Bottom of the lowest band, from local energies, in a face-centred cubic lattice with space group F4̄3m

A particle in the infinite continuum has H = −∇² + V, where

V = −5 C₁ + C₂
C₁ = cos x cos y cos z
C₂ = sin 3x sin y sin z + cyclic

Lengths are in units of a/2π and energies of (2πħ/a)²/2m, for a cube of side a. Reciprocal vectors G = (h, j, l) have integer entries that are all even or all odd, and |G|² = h² + j² + l². Bound the least energy E₀, which is measured from V's mean. “+ cyclic” adds the two images, under x → y → z → x, of all the terms before it in its sum.

Bounds are rounded outwards (lower ones down, upper ones up). Percentages come from the printed numbers.

Term by term V ≥ −(5×1 + 1×3) = −8, and subdividing the cell proves V ≥ v = −5.01. To improve on E₀ ≥ −5.01, write H = (∇ + ∇S)†·(∇ + ∇S) + ε, with S real and periodic. Here ε = V + ∇²S − |∇S|² is the local energy of exp(−S). The first term is nonnegative and annihilates exp(−S), so min ε ≤ E₀ ≤ max ε (Barta).

Build S from C₁ and C₂. Each symmetrized wave C below has −∇²C = tC, so its coefficient in ∇Cᵢ·∇Cⱼ is that in CᵢCⱼ times (tᵢ + tⱼ − t)/2.

wave | t | size at most
C₁ | 3 | 1
C₂ | 11 | 3
C₃ = cos 2x + cos 2y + cos 2z | 4 | 3
C₄ = cos(2x + 2y) + cos(2x − 2y) + cyclic | 8 | 6
C₅ = cos 2x cos 2y cos 2z | 12 | 1
C₆ = sin 2x sin 2y sin 2z | 12 | 1
C₇ = cos 4x cos 2y + cos 4x cos 2z + cyclic | 20 | 6
C₈ = cos 4x cos 2y cos 2z + cyclic | 24 | 3
C₉ = sin 4x sin 2y sin 2z + cyclic | 24 | 3
C₁₀ = cos(4x + 4y) + cos(4x − 4y) + cyclic | 32 | 6
C₁₁ = cos 6x + cos 6y + cos 6z | 36 | 3
C₁₂ = cos 4x cos 4y cos 2z + cyclic | 36 | 3
C₁₃ = cos 6x cos 2y + cos 6x cos 2z + cyclic | 40 | 6
C₁₄ = cos 6x cos 2y cos 2z + cyclic | 44 | 3

C₁² = 1/8 + (1/8) C₃ + (1/16) C₄ + (1/8) C₅, so |∇C₁|² = 3/8 + (1/8) C₃ − (1/16) C₄ − (3/8) C₅
C₁C₂ = (3/8) C₆ + (1/8) C₉, so ∇C₁·∇C₂ = (3/8) C₆ − (5/8) C₉
C₂² = 3/8 − (1/4) C₃ + (3/16) C₄ − (3/4) C₅ − (1/4) C₇ + (1/2) C₈ + (1/8) C₁₀ − (1/8) C₁₁ − (1/4) C₁₂ + (1/8) C₁₃ − (1/8) C₁₄, so |∇C₂|² = 33/8 − (9/4) C₃ + (21/16) C₄ − (15/4) C₅ − (1/4) C₇ − (1/2) C₈ − (5/8) C₁₀ + (7/8) C₁₁ + (7/4) C₁₂ − (9/8) C₁₃ + (11/8) C₁₄

For S = s₁C₁ + s₂C₂, ε has mean −0.375 s₁² − 4.125 s₂², and its terms include C₁ times −5 − 3 s₁ and C₂ times 1 − 11 s₂.

The coefficients −5/3 and 1/11 would make ∇²S cancel V. Tuned for a term-by-term estimate, S = −0.86 C₁ + 0.091 C₂ gives
ε = −0.311509125 − 2.42 C₁ − 0.001 C₂ − 0.07381775 C₃ + 0.0353561875 C₄ + 0.30840375 C₅ + 0.058695 C₆ + 0.00207025 C₇ + 0.0041405 C₈ − 0.097825 C₉ + 0.005175625 C₁₀ − 0.007245875 C₁₁ − 0.01449175 C₁₂ + 0.009316125 C₁₃ − 0.011386375 C₁₄.
The waves add up to at most 3.729 in size, so E₀ ≥ −4.05.

Tuned for the true minimum, S = −1.2 C₁ + 0.06 C₂ gives
ε = −0.55485 − 1.4 C₁ + 0.34 C₂ − 0.1719 C₃ + 0.085275 C₄ + 0.5535 C₅ + 0.054 C₆ + 0.0009 C₇ + 0.0018 C₈ − 0.09 C₉ + 0.00225 C₁₀ − 0.00315 C₁₁ − 0.0063 C₁₂ + 0.00405 C₁₃ − 0.00495 C₁₄.
Subdivision proves −1.79 ≤ ε ≤ 1.5 everywhere.

Since min ε is concave in S, it can be maximized numerically, and then proved by subdivision. The listed waves join S in order of their terms' sizes in the last ε above. The shortfall is measured from the upper end of −1.127 ≤ E₀ ≤ −1.126, which Ritz's method and a Schur complement give in 784 fully symmetric functions (the ground state is positive, so it has that symmetry).

waves in S | rounded coefficients of C₁, C₂ | E₀ ≥ | relative shortfall | time
C₁ and C₂ | −1.2, 0.06 | −1.78 | 58% | 0.4 s
+ C₃, C₅ | −1.4, 0.07 | −1.42 | 26% | 3.1 s
+ C₄, C₆, C₉ | −1.5, 0.08 | −1.33 | 18% | 0.6 s
+ C₇, C₈, C₁₀, C₁₁, C₁₂, C₁₃, C₁₄ | −1.5, 0.08 | −1.27 | 13% | 0.95 s

The dual of the first row minimizes the energy over densities subject only to the uncertainty relation ⟨−∇²⟩ ≥ (9/4) ⟨C₁⟩²/⟨3/8 + (1/8) C₃ − (1/16) C₄ − (3/8) C₅⟩ and those for other mixtures of C₁ and C₂. These means are uncertified:

mean of | relaxed density | ground state
C₁ | 0.55 | 0.44
C₂ | 0 | −0.042
−∇² | 0.96 | 1.1

Second-order perturbation theory gives −5²×(1/8)/3 − 1²×(3/8)/11 ≈ −1.0758, which is provably too high, by about 4.5% of |E₀|.